Periodic minorants for the fluxonium potential φ² + 2 cos φ − cos 2φ

A Josephson junction shunted by an inductor, at half a flux quantum, has H = 4n² + V in units of its charging energy, with V = φ² + 2 cos φ − cos 2φ. Here n = −i d/dφ, and φ runs over the whole line. Bound the two lowest levels, E₀ and E₁.

Bounds, including those on π² and E₁ − E₀, are rounded outwards (lower ones down, upper ones up). Gaps come from the printed numbers.

Replacing the cosines by −3 leaves an oscillator of frequency 4, so E₀ ≥ −1.00 and E₁ ≥ 3.00. To do better, take a whole number M, put z = cos(φ/M), and keep the first J of the positive terms in φ² = M²[2(1 − z) + (1/3)(1 − z)² + (4/45)(1 − z)³ + …], for |φ| ≤ πM. Neumann cuts at ±πM only lower the levels, so in each parity the lesser of the inner level and the least V outside is a lower bound. With M = 2, V > 36.2 outside, as π² > 9.8, and J = 1 gives V ≥ −8z⁴ + 12z² − 8z + 5 inside. The inner problem's lowest even and odd states ψ have the sign of a factor G, so μₜ = ∫zᵗGψ dφ are moments of a positive measure (Handy and Bessis). Write (H − E)Gh(z) = GR, with primes for d/dz. Then ∫GRψ dφ = 0 is their recursion.
For E₀, with G = 1 and μ₀ = 1:
  R = (z² − 1)h″ + zh′ + (−8z⁴ + 12z² − 8z + 5 − E)h
  −8μₜ₊₄ + 12μₜ₊₂ − 8μₜ₊₁ + [(t² + 5) − E]μₜ − t(t − 1)μₜ₋₂ = 0
  μ₄ = 0.625 − 0.125E − μ₁ + 1.5μ₂
  μ₅ = 0.75μ₁ − 0.125Eμ₁ − μ₂ + 1.5μ₃
  μ₆ = (11 − 3E − 24μ₁ + 54μ₂ − 2Eμ₂ − 16μ₃)/16
At E = 2.88,
  h = z⁶ + z⁵ − 0.4z³ + 2z² + 3.7z + 1.97
  h′ = 6z⁵ + 5z⁴ − 1.2z² + 4z + 3.7
  h″ = 30z⁴ + 20z³ − 2.4z + 4
  R = −8z¹⁰ − 8z⁹ + 12z⁸ + 7.2z⁷ + 14.12z⁶ − 7.28z⁵ − 18.56z⁴ + 3.952z³ + 6.28z² − 1.816z + 0.1764
R is positive for −1 < z < 1, with minimum 0.038 at z ≈ 0.744. As h > 0 too, the local energy E + R/h exceeds E, and E₀ > 2.88 (Barta).
For E₁, with G = sin(φ/4) and μ₀ = 1:
  R = (z² − 1)h″ + (2z + 1)h′ + (−8z⁴ + 12z² − 8z + 5.25 − E)h
  −8μₜ₊₄ + 12μₜ₊₂ − 8μₜ₊₁ + [0.25(4t² + 4t + 21) − E]μₜ + tμₜ₋₁ − t(t − 1)μₜ₋₂ = 0
  μ₄ = (21 − 4E − 32μ₁ + 48μ₂)/32
  μ₅ = (4 + 29μ₁ − 4Eμ₁ − 32μ₂ + 48μ₃)/32
  μ₆ = (47 − 12E − 80μ₁ + 234μ₂ − 8Eμ₂ − 64μ₃)/64
At E = 5.583,
  h = z⁶ + 2.2z⁵ − 0.24z⁴ − 2.22z³ + 3.62z² + 8.76z + 4.44
  h′ = 6z⁵ + 11z⁴ − 0.96z³ − 6.66z² + 7.24z + 8.76
  h″ = 30z⁴ + 44z³ − 2.88z² − 13.32z + 7.24
  R = −8z¹⁰ − 17.6z⁹ + 13.92z⁸ + 36.16z⁷ − 7.773z⁶ − 23.5326z⁵ + 1.95992z⁴ + 5.29926z³ − 0.06546z² − 0.35708z + 0.04148
R is positive for −1 < z < 1, with minimum 0.0031 at z ≈ 0.165. Also h > 0, so E₁ > 5.583.

The table has the best bounds found for other M and J too, each with an exactly checked h. Diagonalization guides the choice of M, E and the highest moment, and the times leave out the lower orders run first. The gap is from E₀'s lower bound to its best upper bound, which is given below, relative to E₁ − E₀ ≈ 3.14.

M | J | highest moment in either parity | E₀ ≥ | E₁ ≥ | gap | seconds
2 | 1 | 16 | 2.91 | 5.588 | 0.038 | 0.2
2 | 2 | 16 | 3.011 | 6.04 | 0.0061 | 0.3
3 | 1 | 20 | 2.982 | 5.93 | 0.015 | 0.4
3 | 3 | 24 | 3.02956 | 6.1700 | 1.8×10⁻⁴ | 0.6
4 | 4 | 40 | 3.030100 | 6.17422 | 3.9×10⁻⁶ | 2
5 | 8 | 40 | 3.03011208 | 6.17433229 | 3.8×10⁻⁸ | 3

For M = 3 and J = 3 the potential is −32z⁶ + 48z⁴ + 7.2z³ − 12.6z² − 32.4z + 22.8. Moments up to z⁸, z¹², z¹⁶, z²⁰ and z²⁴ give E₀ ≥ 2.10, 2.931, 3.0245, 3.02945 and 3.02956.

From above, a Gaussian of variance v, and φ times it, have the energies
  1/v + v + 2 exp(−0.5v) − exp(−2v)
  3/v + 3v + 2(1 − v) exp(−0.5v) − (1 − 4v) exp(−2v)

oscillator states of each parity | v | E₀ ≤ | E₁ ≤
1 | 1.5 | 3.062 | 6.28
4 | 0.7 | 3.0301207 | 6.174424
12 | 0.7 | 3.03011220 | 6.17433246
45 | 0.4 | 3.03011220 | 6.17433246

So the best bounds put the transition energy E₁ − E₀ in [3.14422009, 3.14422038].